Four bosons in a triple well, in one dimension

Four bosons (ħ = m = 1) move in the continuum on the whole line, in the potential v(x) = −5 exp(−(x + 3)²) − 6 exp(−x²) − 5 exp(−(x − 3)²). They have the softened dipolar repulsion w(r) = 2/(r² + 0.5625)^(3/2). E is the lowest level, and E′ the second level.

Bounds, including those on v, orbital energies and Onsager's cost, are rounded outwards (lower ones down, upper ones up). Gaps come from the printed numbers.

Cutting the line at ±9 with Neumann conditions can only lower E, and v ≥ −0.001 outside. With one, two, three or four particles out there, their repulsion dropped and the rest bounded as below, the energy is at least −11.519 − 0.001 = −11.520, −8.002 − 2 × 0.001 = −8.004, −4.472 − 3 × 0.001 = −4.475 or −4 × 0.001 = −0.004. So a lower bound for |x| < 9 holds on the whole line, up to −11.520.

Inside the cuts, orbitals 1 to 7 have energies of at least −4.472, −3.620, −3.618, −1.964, −1.374, −1.193, −0.257. Dropping w gives E ≥ −4 × 4.472 = −17.888.

Onsager: w is positive definite, so the four particles with countercharges 0.7, 1 and 0.7 at −3, 0 and 3 have energy ≥ 0, self-terms included. In place of their repulsion, v gains 0.7w(|x + 3|) + w(|x|) + 0.7w(|x − 3|), at a cost of ½(4 + 0.7² + 1² + 0.7²)w(0) + 1.4w(3) + 0.49w(6) ≤ 14.274. The new levels inside the cuts give E ≥ −4 × 1.344 − 14.274 = −19.650, worse than dropping w.

A preliminary trial state gives E ≤ −13.07. Bazley's inequality w ≥ P[P(w + c)⁻¹P]⁻¹P − c holds for any projection P and shift c > 0. If P keeps the orbital products with energy under the cutoff −13.07 + 6c, all others stay at or above −13.07, and a finite matrix gives the bound. Projected singly, the pairs in the orbitals (1,1,1,1), even or odd under exchange, would trade means for harmonic means:
pair | number | ⟨w⟩ | 1/⟨1/(w + 0.15)⟩ − 0.15
(1,1) even | 6 | 3.000 | 2.054
First order is about −17.888 + 6 × 3.000 ≈ 0.112. The cutoff −12.17 keeps 58 states and gives −13.713. The best trial state's main configurations in the first eight orbitals have these uncertified weights.
orbitals | energy | in that matrix's lowest state | in the best trial state
(1,1,3,3) | −2 × 4.472 − 2 × 3.618 = −16.180 | 0.4976 | 0.4455
(1,1,2,2) | −2 × 4.472 − 2 × 3.620 = −16.184 | 0.4922 | 0.4330
(1,2,2,7) | −4.472 − 2 × 3.620 − 0.257 = −11.969 | left out | 0.0170
(1,3,3,7) | −4.472 − 2 × 3.618 − 0.257 = −11.965 | left out | 0.0168
(1,3,3,3) | −4.472 − 3 × 3.618 = −15.326 | 0.0013 | 0.0162
(3,3,4,4) | −2 × 3.618 − 2 × 1.964 = −11.164 | left out | 0.0117
(2,2,4,4) | −2 × 3.620 − 2 × 1.964 = −11.168 | left out | 0.0111
all others | – | 0.0089 | 0.0487

Rayleigh–Ritz with walls at ±9 gives upper bounds, and gaps are relative to w's effect, 4.72.
c | cutoff | Neumann states | lower | upper | gap | time
0.15 | −12.17 | 58 | −13.72 | −12.83 | 19% | 40 ms
0.5 | −10.07 | 168 | −13.33 | −13.12 | 4.4% | 50 ms
1 | −7.07 | 575 | −13.224 | −13.159 | 1.4% | 0.17 s
1.5 | −4.07 | 1532 | −13.196 | −13.169 | 0.57% | 1.2 s
So −13.196 ≤ E ≤ −13.169. The trial state has ⟨Σw⟩ ≈ 2.55 and largest natural occupations 2.037, 0.975, 0.911, 0.064, with 1.03, 1.94 and 1.03 particles nearest to x = −3, 0 and 3.

The same method encloses the other states.
state | bound without w (inside the cuts) | main orbitals and weight | lower | upper | minus E
second level | −17.036 | (1,2,2,2), 65% | −12.594 | −12.544 | [0.575, 0.652]
third level | −17.034 | (1,3,3,3), 64% | −12.551 | −12.494 | [0.618, 0.702]

Other repulsions give:
w | E | E′ − E
0.2/(r² + 0.5625)^(3/2) | [−16.1852, −16.1764] | [0.0511, 0.0668]
0.5/(r² + 0.5625)^(3/2) | [−15.384, −15.355] | [0.483, 0.569]
1/(r² + 0.5625)^(3/2) | [−14.624, −14.564] | [0.696, 0.811]
3/(r² + 0.5625)^(3/2) | [−12.070, −12.020] | [0.419, 0.500]